Density-matrix bounds for ClSN as the N–S bond stretches, (6e, 6o)

The model geometry is Cs, with these bond lengths in Å: N–S 1.46; S–Cl 2.20. Angle: Cl–S–N 118°. From there N–S is set to r = 1.2, 1.46, 1.8, 2.1, 2.5, 2.9 and 3.6 Å, the pieces moving rigidly. At each point H is the Coulomb Hamiltonian of 6 electrons in the 6 natural orbitals of a ¹A′ CASSCF/cc-pVDZ solution, with 17 inner orbitals (14 a′, 3 a″) kept full. This finite model is defined by its integrals in double precision, and its lower bounds say nothing about the continuum.

Orbitals at 1.46 Å (Cs labels; main atomic weights):
1 (a′): σ(N–S); N 2p 57%, S 3p 39%
2 (a′): in-plane π(N–S); N 2p 67%, S 3p 17%
3 (a″): π(N–S); S 3p 55%, N 2p 42%
4 (a″): π*(N–S); N 2p 56%, S 3p 39%
5 (a′): in-plane π*(N–S); S 3p 40%, N 2p 31%
6 (a′): σ*(N–S); S 3p 41%, N 2p 27%

E(r) is H's lowest singlet eigenvalue, in millihartree (mEh) from −911.384 hartree. The correlation energy will mean its depth below the restricted Hartree–Fock solution of H that is reached from Φ, the closed-shell determinant of these orbitals with most weight in that state. How do the lower bounds hold up along this path, and do MP2 or coupled cluster fall below them?

Energy bounds are rounded outwards (lower ones down, upper ones up), and MP2, CCSD and CCSD(T) energies towards E. The bounds' gaps, and the percentages that follow, come from the printed numbers, and are rounded up where marked ≤.

⟨H⟩ is linear in the one- and two-electron density matrices (the moments), so its minimum under conditions that every state obeys is a lower bound, here certified in interval arithmetic. The minimizing moments are called the optimum. With annihilators a, occupations n = a†a and their total N, ⟨B†B⟩ ≥ 0 for any linear combination B of monomials aa (D), a†a† (Q) or a†a (G). For aaa (T1) or a†aa (T2), the three-electron terms cancel in ⟨B†B + BB†⟩ ≥ 0. The moments are spin-invariant, and obey the sum rules ⟨X(N − 6)⟩ = ⟨XS_z⟩ = 0 for X = 1 or a†a.

Full CI gives the trial state Ψ (¹A′), which is numerically exact, so the gaps below are the lower bounds' own slack.
r | natural occupations | weight of Φ | correlation energy | E ≤
1.2 Å | 1.99 1.96 1.96 0.04 0.03 0.01 | 0.96 | 91.5 | 40.650
1.46 Å | 1.97 1.93 1.92 0.08 0.06 0.03 | 0.92 | 122 | −125.242
1.8 Å | 1.93 1.87 1.83 0.18 0.13 0.07 | 0.83 | 142 | −62.90
2.1 Å | 1.85 1.70 1.63 0.39 0.28 0.15 | 0.66 | 140 | 9.10
2.5 Å | 1.52 1.22 1.18 0.82 0.77 0.48 | 0.24 | 190 | 48.827
2.9 Å | 1.26 1.08 1.06 0.94 0.92 0.74 | 0.12 | 249 | 53.029
3.6 Å | 1.09 1.02 1.01 0.99 0.98 0.91 | 0.08 | 312 | 53.624

Lower bounds, with each gap as a share of the correlation energy:
r | DQ | DQG | DQG+T1 | DQG+T1+T2
1.2 Å | −388 (468%) | 37.92 (3.0%) | 38.879 (1.9%) | 40.313 (0.37%)
1.46 Å | −782 (538%) | −130.58 (4.4%) | −129.02 (3.1%) | −126.079 (0.69%)
1.8 Å | −1102 (732%) | −75.62 (9.0%) | −70.60 (5.4%) | −64.94 (1.4%)
2.1 Å | −1356 (975%) | −9.94 (14%) | −1.16 (7.3%) | 5.61 (2.5%)
2.5 Å | −1616 (876%) | 37.20 (6.1%) | 45.33 (1.8%) | 47.597 (0.65%)
2.9 Å | −1778 (735%) | 48.80 (1.7%) | 52.713 (0.13%) | 52.914 (0.046%)
3.6 Å | −1962 (646%) | 53.091 (0.17%) | 53.620 (0.0013%) | 53.622 (≤ 0.00065%)
mean seconds | 0.08 | 0.1 | 0.2 | 1.0

Next is the DQG optimum, uncertified. An eigenvalue is the least value of a condition's mean square over B with coefficients of norm 1 (– if above −10⁻⁵).
r | DQG gap | largest difference from Ψ's occupations | T1 eigenvalue | T2 eigenvalue | gap closed by T1
1.2 Å | 2.73 | 0.0034 | −0.0031 | −0.0040 | 35%
1.46 Å | 5.338 | 0.012 | −0.0066 | −0.0091 | 29%
1.8 Å | 12.72 | 0.035 | −0.020 | −0.030 | 39%
2.1 Å | 19.04 | 0.040 | −0.041 | −0.059 | 46%
2.5 Å | 11.627 | 0.073 | −0.070 | −0.10 | 70%
2.9 Å | 4.229 | 0.072 | −0.066 | −0.11 | 93%
3.6 Å | 0.533 | 0.033 | −0.075 | −0.12 | 99.2%

At 1.46 Å, Ψ has the leading weights |222000⟩ 0.918, |220200⟩ 0.021, |211110⟩ 0.019 (digits are occupations of that point's natural orbitals, in order). The DQG optimum violates T1, for example on orbitals 2 [in-plane π(N–S)], 3 [π(N–S)], 4 [π*(N–S)] and 5 [in-plane π*(N–S)]. Take B₁ = a₄↓a₄↑a₂↑ and B₂ = a₅↑a₄↑a₃↓ (braces are anticommutators).
rounded mean of | Ψ | DQG
{B₁†, B₁} = n₂↑n₄↑n₄↓ + (1−n₂↑)(1−n₄↑)(1−n₄↓) = 1 − n₂↑ − n₄↑ − n₄↓ + n₂↑n₄↑ + n₂↑n₄↓ + n₄↑n₄↓ | 0.0411 | 0.0491
{B₂†, B₂} = n₃↓n₄↑n₅↑ + (1−n₃↓)(1−n₄↑)(1−n₅↑) | 0.0093 | 0.0042
{B₁†, B₂} = [n₄↑ + (1−n₄↑)]a†₂↑a†₄↓a₅↑a₃↓ = a†₂↑a†₄↓a₅↑a₃↓ | −0.0165 | −0.0179
In the last column the cross term's size exceeds the Cauchy–Schwarz limit √(0.0491×0.0042) = 0.0144. For B = B₁ + 3B₂, ⟨B†B + BB†⟩ = 0.0491 + 9×0.0042 − 6×0.0179 = −0.0205, against 0.0258 in Ψ. Alone, this 2×2 block gives E ≥ −130.50, closing 1.5% of the gap.

That optimum also violates T2, for example on orbitals 2 [in-plane π(N–S)], 3 [π(N–S)], 4 [π*(N–S)] and 5 [in-plane π*(N–S)]. Take B₁ = a†₅↓a₄↓a₄↑ and B₂ = a†₂↓a₄↓a₃↑.
rounded mean of | Ψ | DQG
{B₁†, B₁} = n₄↑n₄↓(1−n₅↓) + (1−n₄↑)(1−n₄↓)n₅↓ = n₅↓ + n₄↑n₄↓ − n₄↑n₅↓ − n₄↓n₅↓ | 0.0424 | 0.0498
{B₂†, B₂} = (1−n₂↓)n₃↑n₄↓ + n₂↓(1−n₃↑)(1−n₄↓) | 0.0107 | 0.0042
{B₁†, B₂} = [n₄↓ + (1−n₄↓)]a†₂↓a†₄↑a₅↓a₃↑ = a†₂↓a†₄↑a₅↓a₃↑ | −0.0165 | −0.0179
In the last column the cross term's size exceeds the Cauchy–Schwarz limit √(0.0498×0.0042) = 0.0145. For B = B₁ + 3B₂, ⟨B†B + BB†⟩ = 0.0498 + 9×0.0042 − 6×0.0179 = −0.0198, against 0.0397 in Ψ. Alone, this 2×2 block gives E ≥ −130.54, closing 0.7% of the gap.

At 2.1 Å, where the DQG gap is largest in mEh, Ψ has the leading weights |222000⟩ 0.657, |220200⟩ 0.080, |211110⟩ 0.070. The DQG optimum violates T1, for example on orbitals 3 [π(N–S)] and 4 [π*(N–S)]. For B = a₄↓a₄↑a₃↑, {B†, B} = n₃↑n₄↑n₄↓ + (1−n₃↑)(1−n₄↑)(1−n₄↓) = 1 − n₃↑ − n₄↑ − n₄↓ + n₃↑n₄↑ + n₃↑n₄↓ + n₄↑n₄↓ has the mean 0.012 in Ψ, but −0.014 in that optimum. Alone, this inequality gives E ≥ −9.64, closing 1.6% of the gap.

That optimum also violates T2, for example on orbitals 2 [in-plane π(N–S)], 3 [π(N–S)] and 4 [π*(N–S)]. For B = a†₂↓a₄↑a₃↑, {B†, B} = (1−n₂↓)n₃↑n₄↑ + n₂↓(1−n₃↑)(1−n₄↑) = n₂↓ − n₂↓n₃↑ − n₂↓n₄↑ + n₃↑n₄↑ has the mean 0.016 in Ψ, but −0.012 in that optimum. Alone, this inequality gives E ≥ −9.74, closing 1.1% of the gap.

At 3.6 Å, Ψ has the leading weights |211110⟩ 0.095, |121101⟩ 0.084, |112011⟩ 0.083. The DQG optimum violates T2, for example on orbitals 1 [σ(N–S)], 2 [in-plane π(N–S)], 5 [in-plane π*(N–S)] and 6 [σ*(N–S)]. Take B₁ = a†₆↓a₅↑a₁↓ and B₂ = a†₆↓a₆↑a₂↓.
rounded mean of | Ψ | DQG
{B₁†, B₁} = n₁↓n₅↑(1−n₆↓) + (1−n₁↓)(1−n₅↑)n₆↓ = n₆↓ + n₁↓n₅↑ − n₁↓n₆↓ − n₅↑n₆↓ | 0.389 | 0.512
{B₂†, B₂} = n₂↓n₆↑(1−n₆↓) + (1−n₂↓)(1−n₆↑)n₆↓ | 0.218 | 0.009
{B₁†, B₂} = [(1−n₆↓) + n₆↓]a†₁↓a†₅↑a₆↑a₂↓ = a†₁↓a†₅↑a₆↑a₂↓ | −0.220 | −0.185
In the last column the cross term's size exceeds the Cauchy–Schwarz limit √(0.512×0.009) = 0.068. For B = B₁ + 2B₂, ⟨B†B + BB†⟩ = 0.512 + 4×0.009 − 4×0.185 = −0.192, against 0.381 in Ψ. Alone, this 2×2 block, the better of two tried, gives E ≥ 53.159, closing 13% of the gap.

MP2, CCSD (iterated from the CISD amplitudes) and CCSD(T) are floating-point values for the same H, on the restricted Hartree–Fock solution that Φ relaxes to. A – means that the method was not run, the reference being too poor, or did not converge. A ? means that the printed bounds do not decide. Unmarked values lie above E.
r | HOMO–LUMO gap (hartree) | MP2 | CCSD | CCSD(T)
1.2 Å | 0.83 | 45.2 | 41.39 | 41.27
1.46 Å | 0.61 | −119.5 | −122.7 | −123.74
1.8 Å | 0.50 | −10.7 | −55.4 | −63.52 ?
2.1 Å | 0.43 | 95.5 | 23.3 | 8.75 ?
2.5 Å | 0.36 | 185.2 | 88.8 | 75.0
2.9 Å | 0.27 | 225.5 | – | –
3.6 Å | 0.18 | 233.1 | – | –
None of the values shown falls below a lower bound.

One point's lower bound and another's upper bound enclose E(3.6 Å) − E(1.46 Å), which the trial energies put at 178.866.
conditions | at least | at most | width over that
DQG | 53.091 − (−125.242) = 178.333 | 53.624 − (−130.58) = 184.204 | 3.3%
DQG+T1 | 53.620 − (−125.242) = 178.862 | 53.624 − (−129.02) = 182.644 | 2.1%
DQG+T1+T2 | 53.622 − (−125.242) = 178.864 | 53.624 − (−126.079) = 179.703 | 0.47%
DQG proves that 1.46 Å is the lowest of these points in this orbital space, whereas DQ cannot rule out 1.2 Å, 1.8 Å, 2.1 Å, 2.5 Å, 2.9 Å or 3.6 Å.